Replacing the long-range repulsion in a 12-dot piece of the triangular lattice by a short-range lower bound

The dots, with one orbital each, lie on a triangular grid:

   1       2   3
 4   5   6       7
       8   9  10  11
        12

The 17 nearest-neighbour bonds are 2–3, 4–5–6, 8–9–10–11, 1–4, 1–5, 2–6, 3–7, 5–8, 6–8, 6–9, 7–10, 7–11, 8–12 and 9–12. The Hamiltonian is H = −t Σ hᵢⱼ + U Σ nᵢ↑nᵢ↓ + Σ Vᵢⱼnᵢnⱼ, where hᵢⱼ = Σσ (c†ᵢσ cⱼσ + h.c.) hops along a bond. Here t = 1 and U = 20, so energies are in units of t. The last sum has each pair of dots once. At r spacings apart, Vᵢⱼ is 4/r rounded to 0.01.

E₀ is the lowest energy of this finite extended Hubbard model with four electrons. How much of the repulsion can a short-range model keep, while staying below it as an operator?

Bounds are rounded outwards (lower ones down, upper ones up), and the uniform repulsion W is rounded down. Errors come from the printed numbers.

Up to one-body terms the repulsion is ½Σᵢⱼ Vᵢⱼnᵢnⱼ, with Vᵢᵢ = U. Some of its rows are:
dot 1: 20.00, 2.00, 1.33, 4.00, 4.00, 2.31, 1.11, 2.00, 1.51, 1.15, 0.92, 1.33
dot 2: 2.00, 20.00, 4.00, 1.51, 2.31, 4.00, 2.31, 2.00, 2.31, 2.00, 1.51, 1.51
dot 3: 1.33, 4.00, 20.00, 1.11, 1.51, 2.31, 4.00, 1.51, 2.00, 2.31, 2.00, 1.33
dot 4: 4.00, 1.51, 1.11, 20.00, 4.00, 2.00, 1.00, 2.31, 1.51, 1.11, 0.87, 1.51
dot 5: 4.00, 2.31, 1.51, 4.00, 20.00, 4.00, 1.33, 4.00, 2.31, 1.51, 1.11, 2.00
dot 6: 2.31, 4.00, 2.31, 2.00, 4.00, 20.00, 2.00, 4.00, 4.00, 2.31, 1.51, 2.31

Put xᵢ = nᵢ − ρᵢ, with ρ = (0.37, 0.36, 0.51, 0.45, 0.21, 0.14, 0.25, 0.31, 0.21, 0.22, 0.59, 0.38) rounded from the density of H's numerical ground state, so that Σxᵢ = 0; all eigenvalues below are on such neutral vectors. If V − W is positive semidefinite on them, dropping ½x·(V − W)x can only lower the energy. This is Onsager's argument, and it leaves the repulsion W and a one-body potential. The simpler model's ground state, tried in the full H, also gives an upper bound. A uniform on-site W can be as large as V's least eigenvalue, 14.390, whose charge pattern is (0.09, −0.32, 0.23, 0.08, −0.36, 0.51, −0.22, 0.09, −0.51, 0.33, −0.06, 0.13). With W = 14.39, the dropped term's mean in H's numerical ground state is spread over V's eigenvectors as follows.

eigenvalue v | ⟨x²⟩ along it | ½(v − 14.39)⟨x²⟩
14.390 | 0.2423 | 0.000
14.848 | 0.3168 | 0.073
15.089 | 0.3523 | 0.123
15.178 | 0.2185 | 0.086
15.925 | 0.3950 | 0.303
16.339 | 0.3355 | 0.327
16.840 | 0.2404 | 0.294
17.682 | 0.2059 | 0.339
20.515 | 0.0775 | 0.237
22.133 | 0.0628 | 0.243
25.663 | 0.0347 | 0.196

A small semidefinite program then chooses, for each of three ranges, a W that is positive semidefinite on neutral vectors and makes that mean nearly least, and V − W ⪰ 0 is checked exactly after rounding. The longest-ranged W is not shown. The table has each entry where some W isn't 0.

dot or pair | V | W on-site | W up to one bond
1 | 20.00 | 15.65 | 17.77
2 | 20.00 | 14.82 | 16.69
3 | 20.00 | 15.04 | 17.52
4 | 20.00 | 16.12 | 17.70
5 | 20.00 | 14.52 | 16.77
6 | 20.00 | 13.71 | 16.43
7 | 20.00 | 14.26 | 16.68
8 | 20.00 | 14.59 | 16.94
9 | 20.00 | 13.84 | 16.88
10 | 20.00 | 14.65 | 16.65
11 | 20.00 | 16.17 | 17.42
12 | 20.00 | 15.94 | 17.73
1–4 | 4.00 | 0 | 1.99
1–5 | 4.00 | 0 | 1.47
2–3 | 4.00 | 0 | 1.46
2–6 | 4.00 | 0 | 0.84
3–7 | 4.00 | 0 | 1.34
4–5 | 4.00 | 0 | 1.47
5–6 | 4.00 | 0 | 1.15
5–8 | 4.00 | 0 | 1.13
6–8 | 4.00 | 0 | 1.25
6–9 | 4.00 | 0 | 1.17
7–10 | 4.00 | 0 | 1.11
7–11 | 4.00 | 0 | 1.26
8–9 | 4.00 | 0 | 1.34
8–12 | 4.00 | 0 | 1.60
9–10 | 4.00 | 0 | 1.23
9–12 | 4.00 | 0 | 1.57
10–11 | 4.00 | 0 | 1.26

Each interacting model's energy is certified by Cholesky factorization in every spin sector, in about 2.3 s. The best determinant found, with Sᶻ = 2, gives 2.621, which is 0.225 above the last row's upper bound. Errors are measured from that bound, as shares of this correlation energy.

W | largest eigenvalue of V − W | dropped term's mean in H's state | Σ⟨nᵢ↑nᵢ↓⟩ in the simpler model | E₀ ≥ | E₀ ≤ | lower bound's error
none (Hartree) | 25.66 | 20.077 | 0.57 | −25.499 | 15.346 | 12398%
uniform on-site | 11.27 | 2.221 | 0.03 | −0.350 | 3.338 | 1220%
on-site | 10.60 | 1.374 | 0.02 | 0.485 | 3.256 | 849%
up to one bond | 5.42 | 0.429 | 0.01 | 1.938 | 2.431 | 204%
up to two bonds | 2.06 | 0.208 | 0.01 | 2.179 | 2.405 | 96%
all of V | 0.00 | 0.000 | 0.01 | 2.395 | 2.396 | –

A lower bound loses the dropped mean plus whatever the simpler model gains by relaxing: in the row “on-site”, 1.374 + 0.537 = 1.911. Cutting V off in the fluctuations x, while keeping the one-body potential, isn't safe. Taking U alone or U and the bonds' Vᵢⱼ as W leaves least eigenvalues of −5.61 and −6.31 in V − W, and gives energies of about 6.787 and 2.376, the first of which is above E₀.